Smearing bounds for a quantum plasma of three species

Point charges Z fill space on a rigid background of charge density −3/(4πr_s³), with Coulomb forces, in Hartree units. We bound the ground-state energy per particle, ε, at r_s = 0.05, 0.1, 1.5 and 15.

Species | Fixed share | Z | Mass | Statistics
A | 0.4 | 1 | 1 | Bose
B | 0.3 | 3 | 3 | Bose
C | 0.3 | 4 | 8 | Fermi, one flavour

Bounds are rounded outwards (lower ones down, upper ones up), and each species' trial energy is rounded up. Gaps come from the printed numbers.

Following Lieb and Narnhofer, smear each charge over a radius R, with a share Q(y) of it within yR. By Newton's theorem that lowers the repulsion, and with the self-energies Z²α/R added the electrostatic energy is positive. Here α = (1 + ∫₀¹Q²/y² dy)/2. The background costs ZβR²/(2r_s³) more, with β = ∫₀¹y² dQ. The best R = r_s∛(Zα/β) bounds the potential energy by −cZ^(5/3)/r_s, where c = (3/2)∛(α²β).

(a) The density ∝ (1 + y³)(1 − y)/y² has Q = (20/11)y − (10/11)y² + (5/11)y⁴ − (4/11)y⁵, so Q²/y² = 400/121 − (400/121)y + (100/121)y² + (200/121)y³ − (260/121)y⁴ + (80/121)y⁵ + (25/121)y⁶ − (40/121)y⁷ + (16/121)y⁸. Then 2α = 1 + 400/121 − 200/121 + 100/363 + 50/121 − 52/121 + 40/363 + 25/847 − 5/121 + 16/1089 = 23059/7623, and β = 20/33 − 5/11 + 10/33 − 20/77 = 15/77. So ∛(α/β) = 1.980 and c ≤ 1.1458.

(b) The density ∝ y(1 + 2y³) has Q = (7/15)y⁴ + (8/15)y⁷, so Q²/y² = (49/225)y⁶ + (112/225)y⁹ + (64/225)y¹². Then 2α = 1 + 7/225 + 56/1125 + 64/2925 = 1792/1625, and β = 14/45 + 56/135 = 98/135. So ∛(α/β) = 0.9124 and c ≤ 0.9065.

(c) The density ∝ (1 + 4y³)(1 − y²) has Q = (10/9)y³ − (2/3)y⁵ + (20/9)y⁶ − (5/3)y⁸, so Q²/y² = (100/81)y⁴ − (40/27)y⁶ + (400/81)y⁷ + (4/9)y⁸ − (20/3)y⁹ + (400/81)y¹⁰ + (20/9)y¹¹ − (200/27)y¹² + (25/9)y¹⁴. Then 2α = 1 + 20/81 − 40/189 + 50/81 + 4/81 − 2/3 + 400/891 + 5/27 − 200/351 + 5/27 = 104171/81081, and β = 2/3 − 10/21 + 5/3 − 4/3 = 11/21. So ∛(α/β) = 1.070 and c ≤ 0.9003.

The uniform ball has α = β = 3/5 and c = 9/10, the best of these. Here ⟨Z^(5/3)⟩ = 0.4 + 0.3 × 6.2403 + 0.3 × 10.079 = 5.2958, which one radius for all would raise to ∛(⟨Z²⟩²⟨Z⟩) = ∛(7.9² × 2.5) = 5.3835. Ideal Fermi seas bound the kinetic energy by (0.3 × 0.053341)/r_s² = 0.016002/r_s². From above, fermions take the best of a Fermi sea and a polarized determinant of Gaussians on a bcc lattice while bosons take a Bogoliubov state or a bcc crystal of Gaussians. The species are either mixed but independent, or apart in neutral domains, and the table has each one's energy per particle.

r_s | 0.05 | 0.1 | 1.5 | 15
ε ≥, uniform balls of one radius | −90.51 | −46.86 | −3.223 | −0.3230
ε ≥, (a) | −114.96 | −59.08 | −4.039 | −0.4045
ε ≥, (b) | −89.62 | −46.41 | −3.194 | −0.3200
ε ≥, (c) | −88.96 | −46.08 | −3.172 | −0.3178
ε ≥, uniform balls with R ∝ ∛Z | −88.93 | −46.07 | −3.171 | −0.3177
A mixed | −2.18 (Bogoliubov) | −1.24 (Bogoliubov) | −0.116 (Bogoliubov) | −0.0220 (crystal)
B mixed | −28.62 (Bogoliubov) | −14.90 (Bogoliubov) | −2.161 (crystal) | −0.2496 (crystal)
C mixed | −75.93 (crystal) | −47.46 (crystal) | −4.313 (crystal) | −0.4579 (crystal)
ε ≤, mixed | −32.23 | −19.20 | −1.988 | −0.2210
A apart | −3.53 (Bogoliubov) | −2.03 (Bogoliubov) | −0.204 (Bogoliubov) | −0.0339 (crystal)
B apart | −39.19 (Bogoliubov) | −20.58 (Bogoliubov) | −2.909 (crystal) | −0.3468 (crystal)
C apart | −86.53 (crystal) | −56.83 (crystal) | −5.440 (crystal) | −0.5833 (crystal)
ε ≤, apart | −39.12 | −24.03 | −2.586 | −0.2925
best gap/(0.9⟨Z^(5/3)⟩/r_s) | 52% | 46% | 18% | 7.9%